SU(4) electrons at fillings 1/5, 3/5 and 4/3 of the n = 2 Landau level, near a weaker dielectric

Electrons with four degenerate flavours on the infinite plane are confined to the n = 2 Landau level, with ν particles per flux quantum. Lengths are in magnetic lengths ℓ, and energies in e²/ℓ. A half-space with 0.25 times the host's permittivity begins at distance 1.5, which gives each unit charge an image 0.6. The pair potential is v(r) = 1/r + 0.6/√(r² + 9), with transform v̂(k) = 2π(1 + 0.6 exp(−3k))/k. The level's form factor is F = 1 − x + (1/8)x², with x = k². We bound ε, the least interaction energy per particle less the uniform mean field, over all flavour states, in this projected model.

Bounds are rounded outwards: lower ones and their terms down, and upper ones (the trial states' energies) up. Gaps and percentages come from the printed numbers.

The guiding centres Rⱼ have a structure factor s = ⟨|Σⱼ exp(ik·Rⱼ)|²⟩/N ≥ 0, averaged over angles and without the mean density's peak. Write x = k² and [f] = ∫s f exp(−x/2) dx. A particle has on average aₘ = 2ν − 2(−1)ᵐ + [Lₘ] ≥ 0 partners of relative angular momentum m, with Laguerre's Lₘ(x). Swapping a pair's flavours gives −(−1)ᵐ, so the SU(4) generators' structure factor, also nonnegative, has moments [Lₘ]′ = 15/2 − (5/4)aₘ for even m and −15/2 + (3/4)aₘ for odd m. With U = (1 − x + (1/8)x²)² v̂/(4π), ε = ε₀ + [U]/2, where ε₀ = −½∫U exp(−x/2) dx = −0.47458, rounded down. Since s ≥ 0, any W ≤ U has [W] ≤ [U], and any Y ≥ 0 has [Y] ≥ 0. A certificate is a W whose moment the constraints bound from below. Interval arithmetic proves each inequality for all x > 0.

ν = 1/5.
W = 0.0849L₀ + 0.0456L₂ + 0.0195L₃ + 0.0661L₄ + 0.013L₅ = 0.2291 − 0.4791x + 0.6307x²/2 − 0.4139x³/6 + 0.1311x⁴/24 − 0.013x⁵/120 ≤ U

x | 0.5 | 1.2 | 2.5 | 5.3 | 7 | 9.5 | 13.4
U | 0.2139 | 0.0002 | 0.1642 | 0.1352 | 0.0030 | 1.255 | 13.78
W | 0.0601 | 0.0001 | 0.1272 | 0.1351 | −0.0390 | 1.103 | 13.77

So [W] = 0.3282 − 0.4582ν + 0.0849a₀ + 0.0456a₂ + 0.0195a₃ + 0.0661a₄ + 0.013a₅, and ε ≥ −0.47458 + 0.11828 = −0.35630.

ν = 3/5.
W = 0.052375L₀ + 0.0339L₂ + 0.0513L₄ + 0.0051L₅ = 0.142675 − 0.2985x + 0.3927x²/2 − 0.2562x³/6 + 0.0768x⁴/24 − 0.0051x⁵/120 ≤ U
Y = 0.0001L₀ ≥ 0

x | 0.5 | 1.2 | 2.5 | 4 | 7.6 | 9.5 | 18.8
U | 0.2139 | 0.0002 | 0.1642 | 0.2504 | 0.0697 | 1.255 | 80.25
W | 0.0374 | −0.00004 | 0.0773 | 0.1332 | 0.0693 | 1.193 | 80.13
Y | 0.0001 | 0.0001 | 0.0001 | 0.0001 | 0.0001 | 0.0001 | 0.0001

So [W] − [Y]′ = 0.2642 − 0.28535ν + 0.0525a₀ + 0.0339a₂ + 0.0513a₄ + 0.0051a₅, and ε ≥ −0.47458 + 0.04649 = −0.42809.

ν = 4/3. No short certificate was found that gains much.

Upper bounds come from Hartree–Fock states with full flavours and one partly filled. Uniform occupation f of a flavour gives its particles fε₀.

State | ν = 1/5 | ν = 3/5 | ν = 4/3
uniform occupation | −0.0949 | −0.2847 | −0.3954
stripes | −0.2952 (period 6.3) | −0.3956 (period 6.2) | −0.4407 (period 6.2)
triangular Wigner crystal | −0.3202 | −0.3832 (of holes) | −0.4375
triangular crystal of 2-particle bubbles | −0.3105 | −0.3969 (of holes) | −0.4438
triangular crystal of 3-particle bubbles | −0.2553 | −0.3997 (of holes) | −0.4421
triangular crystal of 4-particle bubbles | – | −0.3912 (of holes) | −0.4354

Optimized lower bounds follow, first from the pair constraints up to a given m, and last with one group of them left out.

Constraints | ν = 1/5 | ν = 3/5 | ν = 4/3 | Time
s ≥ 0 alone | −0.4746 | −0.4746 | −0.4746 | –
m ≤ 1 | −0.4746 | −0.4746 | −0.4746 | 0.2 s
m ≤ 3 | −0.4746 | −0.4746 | −0.4746 | 0.2 s
m ≤ 5 | −0.3562 | −0.4276 | −0.4746 | 0.1 s
m ≤ 7 | −0.3480 | −0.4276 | −0.4746 | 0.1 s
m ≤ 11 | −0.3477 | −0.4275 | −0.4746 | 0.2 s
m ≤ 15 | −0.3476 | −0.4275 | −0.4746 | 0.3 s
m ≤ 19 | −0.3474 | −0.4275 | −0.4746 | 0.3 s
m ≤ 18 without aₘ ≥ 0 | −0.4746 | −0.4746 | −0.4746 | –
m ≤ 19 without the flavour channel | −0.3474 | −0.4275 | −0.4746 | –

With gaps relative to the best trial energy:
At ν = 1/5, −0.3474 ≤ ε ≤ −0.3202 (8.5%); at maximal polarization, the pair constraints of the one partly filled flavour give no better bound.
At ν = 3/5, −0.4275 ≤ ε ≤ −0.3997 (7.0%); at maximal polarization, the pair constraints of the one partly filled flavour give ε ≥ −0.4230.
At ν = 4/3, −0.4746 ≤ ε ≤ −0.4438 (6.9%); at maximal polarization, the pair constraints of the one partly filled flavour give ε ≥ −0.4514.

The first amplitudes at the relaxations' optima are uncertified, and 0 means under 0.0005. They're left out for ν = 4/3.

m | 0 | 1 | 2 | 3 | 4 | 5 | 6 | 7
pseudopotential Vₘ | 0.648 | 0.493 | 0.498 | 0.433 | 0.449 | 0.366 | 0.328 | 0.301
ν = 1/5: aₘ with pair constraints | 0 | 0.10 | 0 | 0 | 0 | 0 | 0 | 0
in the best trial state | 0 | 0.01 | 0 | 0.17 | 0 | 0.71 | 0 | 1.39
ν = 3/5: aₘ with pair constraints | 0 | 2.53 | 0 | 1.35 | 0 | 0 | 3.01 | 2.59
in the best trial state | 0 | 2.36 | 0 | 1.91 | 0 | 2.00 | 0 | 2.33